Sharing the kinetic energy among the terms of the potential −0.25/√r + √r

In the continuum in three dimensions, H = −∇² + V(r) (ħ = 1, mass ½), with V(r) = −0.25/√r + √r. Bound the lowest level E for ℓ = 0, ℓ = 2 and ℓ = 4 by splitting H into two one-term problems. Errors, in brackets, are relative to the kinetic energy.

Bounds are rounded outwards (lower ones down, upper ones up), and the scaled levels ε are rounded down. Errors come from the printed numbers.

Give each term a share x of T = −∇². The lowest level of a sum is at least the sum of the lowest levels, which by scaling are 0.25^(4/3) ε/x^(1/3) for −0.25/√r and x^(1/5) ε for √r. Each ε is the level for coefficients of unit size. It depends on λ, where the centrifugal term is (λ² − ¼)/r². Validated node counts bound ε from below. The best shares make ⟨T⟩ equal in the pieces' own ground states. Next, λ²/r² can have its own shares y, so that a piece's kinetic part is proportional to x(−d²/dr² − 1/(4r²)) + yλ²/r², and its own λ is λ√(y/x). The best y make the pieces agree on ⟨1/r²⟩ too. Moments are uncertified, as is a piece's slack, which is its energy in the true state minus its lowest level. Errors are measured from the middle of the true level's interval.

For ℓ = 0, λ = 0.5, and the true level has 1.648445 < E < 1.648446, ⟨T⟩ ≈ 0.405 and ⟨1/r²⟩ ≈ 0.627. With ε = −0.438042 and 1.83339, equal shares give −0.0869 + 1.5961, or E ≥ 1.509 (34%), and ⟨T⟩ ≈ 0.0579 and 0.638. Shares 0.116 and 0.884 give −0.14145 + 1.78873, or E ≥ 1.6472 (0.31%), with ⟨T⟩ ≈ 0.406 and 0.405, and ⟨1/r²⟩ ≈ 0.721 and 0.616. With both kinds of share:
term | x | y | own λ | ε | level | ⟨1/r²⟩ | share of slack
−0.25/√r | 0.094 | 0.15 | 0.63161 | −0.406948 | −0.140956 | 0.629 | 90%
√r | 0.906 | 0.85 | 0.48430 | 1.8246 | 1.788930 | 0.628 | 10%
This sums to E ≥ 1.64797 (0.12%), so y removes 62% of the error. The radial function exp(−½(r/b)²) has ⟨H⟩ ≈ 1.5/b² − 0.255691/√b + 1.03705√b. At b = 1.92 that is 0.4069 − 0.1845 + 1.4370, so E ≤ 1.660 (2.9%). The radial function exp(−½(r/b)^1.6) has ⟨H⟩ ≈ 0.977966/b² − 0.233323/√b + 1.1478164√b. At b = 1.55 that is 0.407062 − 0.187410 + 1.429020, so E ≤ 1.64868 (0.058%).

For ℓ = 2, λ = 2.5, and the true level has 2.5362756 < E < 2.5362757, ⟨T⟩ ≈ 0.556 and ⟨1/r²⟩ ≈ 0.0676. With ε = −0.221506 and 2.65756, equal shares give −0.0440 + 2.3135, or E ≥ 2.269 (48%), and ⟨T⟩ ≈ 0.0293 and 0.925. Shares 0.055 and 0.945 give −0.091731 + 2.627662, or E ≥ 2.53593 (0.062%), with ⟨T⟩ ≈ 0.556 and 0.556, and ⟨1/r²⟩ ≈ 0.0713 and 0.0674. With both kinds of share:
term | x | y | own λ | ε | level | ⟨1/r²⟩
−0.25/√r | 0.037 | 0.0605 | 3.1968 | −0.193633 | −0.0915164 | 0.0676
√r | 0.963 | 0.9395 | 2.4693 | 2.64764 | 2.6277509 | 0.0676
This sums to E ≥ 2.536234 (0.0075%), so y removes 88% of the error. The radial function r² exp(−½(r/b)^1.6) has ⟨H⟩ ≈ 1.895824/b² − 0.1657014/√b + 1.54707285√b. At b = 1.85 that is 0.5539296 − 0.1218261 + 2.1042466, so E ≤ 2.536351 (0.014%).

For ℓ = 4, λ = 4.5, and the true level has 3.1131588 < E < 3.1131589, ⟨T⟩ ≈ 0.662 and ⟨1/r²⟩ ≈ 0.0278. With ε = −0.159171 and 3.21233, equal shares give −0.0316 + 2.7965, or E ≥ 2.764 (53%), and ⟨T⟩ ≈ 0.0211 and 1.12. Shares 0.0376 and 0.9624 give −0.074826 + 3.187802, or E ≥ 3.11297 (0.029%), with ⟨T⟩ ≈ 0.663 and 0.662, and ⟨1/r²⟩ ≈ 0.0288 and 0.0278. With both kinds of share:
term | x | y | own λ | ε | level | ⟨1/r²⟩
−0.25/√r | 0.024 | 0.0399 | 5.8022 | −0.136837 | −0.0747113 | 0.0279
√r | 0.976 | 0.9601 | 4.4632 | 3.20338 | 3.1878540 | 0.0278
This sums to E ≥ 3.113142 (0.0025%), so y removes 91% of the error. The radial function r⁴ exp(−½(r/b)^1.6) has ⟨H⟩ ≈ 2.680944/b² − 0.141181/√b + 1.7980655√b. At b = 2.01 that is 0.6635836 − 0.0995814 + 2.5491978, so E ≤ 3.113200 (0.0062%).